Local-energy lower bounds in the S sector of charges −3, −1, +4 with masses 6, 1, 1

Particles 1, 2 and 3 have charges −3, −1, +4 and masses 6, 1, 1, and move in continuous space. With ħ = 1,
H = p₁²/12 + p₂²/2 + p₃²/2 − 12/r₁ − 4/r₂ + 3/r₁₂,
where r₁ and r₂ are measured from particle 3 and p₃ = −p₁ − p₂.
The S sector has L = 0 and even parity. Its continuum starts at E∞ = −432/7, the 1s energy of the pair (1, 3), whose reduced mass is 6/7. Bound the bottom E₁ of its spectrum from below without knowing any higher level, with gaps relative to the binding energy B = E∞ − E₁.

Bounds and the final range are rounded outwards (lower ends down, upper ends up). Gaps come from the printed numbers.

Barta's inequality. Take φ = exp(−S), which needn't be normalizable. Writing ψ = φf gives ⟨H⟩ = ∫ |φ|² Σᵢ|∇ᵢf|²/(2mᵢ) + ⟨Hφ/φ⟩, so E₁ is at least the infimum of the local energy Hφ/φ = V + Σᵢ(ΔᵢS − |∇ᵢS|²)/(2mᵢ). The poles of the potential V cancel if S's slope in each distance is exactly that pair's reduced mass times its attraction, here (6/7) × 12, 0.5 × 4 and −(6/7) × 3. That gives S₀ = (72/7)r₁ + 2r₂ − (18/7)r₁₂ and, with θᵢ the angle at particle i,
Hφ/φ = −487/7 + (216/49) cos θ₁ + (36/7) cos θ₂ − (144/7) cos θ₃.
This is least on a straight line, since a stationary triangle would need all three cosines' coefficients to share a strict sign. With particle 1, 2 or 3 in the middle it is −4381/49, −4453/49 or −1933/49, so E₁ ≥ −4453/49. Dropping the repulsion and p₃² gives −440, which is worse. From above, 111 Hylleraas terms give E₁ ≤ −62.1428, which sets the scale B ≈ 0.4285.

Cubic corrections. Take S = S₀ + P/(ℓ² + r₁² + r₂²) with ℓ = 0.3, where the cubic P leaves those slopes unchanged wherever two particles meet. Hφ/φ is concave in P, so the best P solves a convex problem. Its terms were dropped one at a time, always the one least missed on a sample of triangles. The table admits them in the reverse order, and gives the best bound so far:
term added | E₁ ≥ | gap/B
r₁₂² | −4453/49 | 67
r₁³ | −89.5 | 64
r₂(r₁² − r₁₂²) | −79.2 | 40
[r₁r₂(r₁ + r₂ − r₁₂) + r₁₂(r₁² + r₂²)/2] | −77.9 | 37
r₁(r₂² − r₁₂²) | −77.2 | 35
r₂³ | −76.5 | 34
r₁₂³ | −70.57 | 20
r₁² | −69.81 | 18
r₂² | −68.71 | 15
r₁₂(r₁² − r₂²) | −68.53 | 15
With all the terms, ℓ = 0.09 gives −73.7, ℓ = 0.7 gives −70.41 and ℓ = 2 gives −80.

Certificates. Clearing denominators turns Hφ/φ − E into a polynomial of degree 11, and its Bernstein coefficients are checked to be nonnegative on boxes of size and shape that cover all triangles, however large. With P's coefficients rounded, which can cost a little,
P = 0.71r₁₂² − 1.7r₁³ − 0.63r₂(r₁² − r₁₂²) proves E₁ ≥ −79.3;
P = 0.621r₁₂² − 4.56r₁³ − 1.81r₂³ − 1.75r₁₂³ − 2.54r₁(r₂² − r₁₂²) − 2.9r₂(r₁² − r₁₂²) + 3.87[r₁r₂(r₁ + r₂ − r₁₂) + r₁₂(r₁² + r₂²)/2] proves E₁ ≥ −70.57;
P = 0.617r₁² + 0.203r₂² + 0.524r₁₂² − 4.49r₁³ − 1.51r₂³ − 1.37r₁₂³ − 2.23r₁(r₂² − r₁₂²) − 2.69r₂(r₁² − r₁₂²) + 3.21[r₁r₂(r₁ + r₂ − r₁₂) + r₁₂(r₁² + r₂²)/2] proves E₁ ≥ −68.73. On a few triangles, the local energy of S₀ compares as follows with that for the last P, whose three parts use the unrounded slopes:
r₁, r₂, r₁₂ | Hφ/φ for S₀ | S's three slopes | V | terms linear in S | quadratic term | Hφ/φ
0.1, 0.2, 0.3 | −39.4 | 10.5, 2.26, 0.408 | −130.0 | 138.5 | −47.4 | −38.9
0.1, 0.5, 0.4 | −89.4 | 10.3, 0.373, 1.07 | −120.5 | 121.9 | −64.6 | −63.2
0.1, 0.5, 0.6 | −39.4 | 10.4, 0.509, 1.11 | −123.0 | 119.9 | −61.0 | −64.1
0.2, 0.1, 0.1 | −90.9 | 8.69, 2.30, −0.980 | −70.0 | 84.5 | −70.6 | −56.1
0.2, 0.3, 0.4 | −56.9 | 9.08, 1.47, 0.974 | −65.83 | 50.36 | −49.79 | −65.26
0.2, 1, 1 | −66.1 | 10.1, −0.102, 1.18 | −61.0000 | 57.5568 | −60.1324 | −63.5756
0.3, 0.4, 0.5 | −62.8 | 8.04, 1.27, 1.13 | −44.00 | 28.47 | −42.13 | −57.66
0.5, 0.2, 0.4 | −80.5 | 5.70, 2.84, 0.661 | −36.5 | 45.3 | −37.8 | −29.0

What holds the cubic bound down at ℓ = 0.3. The dual optimum (uncertified) is a distribution over the triangles where Hφ/φ is least. Each row merges nearby triangles and shows the heaviest:
weight | r₁, r₂, r₁₂
52% | 0.147, 0.412, 0.471
19% | infinitely large, as 1.00 : 1.00 : ≈ 0 (flat)
14% | 0.030, 0.323, 0.293 (flat)
8% | 0.125, 0.125, ≈ 0 (flat)
4% | 0.156, ≈ 0, 0.156 (flat)
3% | infinitely large, as ≈ 0 : 1.00 : 1.00 (flat)
< 1% | all others

Higher degrees. Take S = S₀ + P/(ℓ² + r₁² + r₂²)ⁿ, with P of degree 2n + 1 and ℓ from a coarse scan:
n | coefficients | ℓ | E₁ ≥ | gap/B | seconds
1 | 10 | 0.3 | −68.53 | 15 | 1
2 | 40 | 0.3 | −62.438 | 0.69 | 10
3 | 98 | 0.2 | −62.1647 | 0.051 | 90
So −62.1647 ≤ E₁ ≤ −62.1428. The binding energy lies between 0.4285 and 0.4505.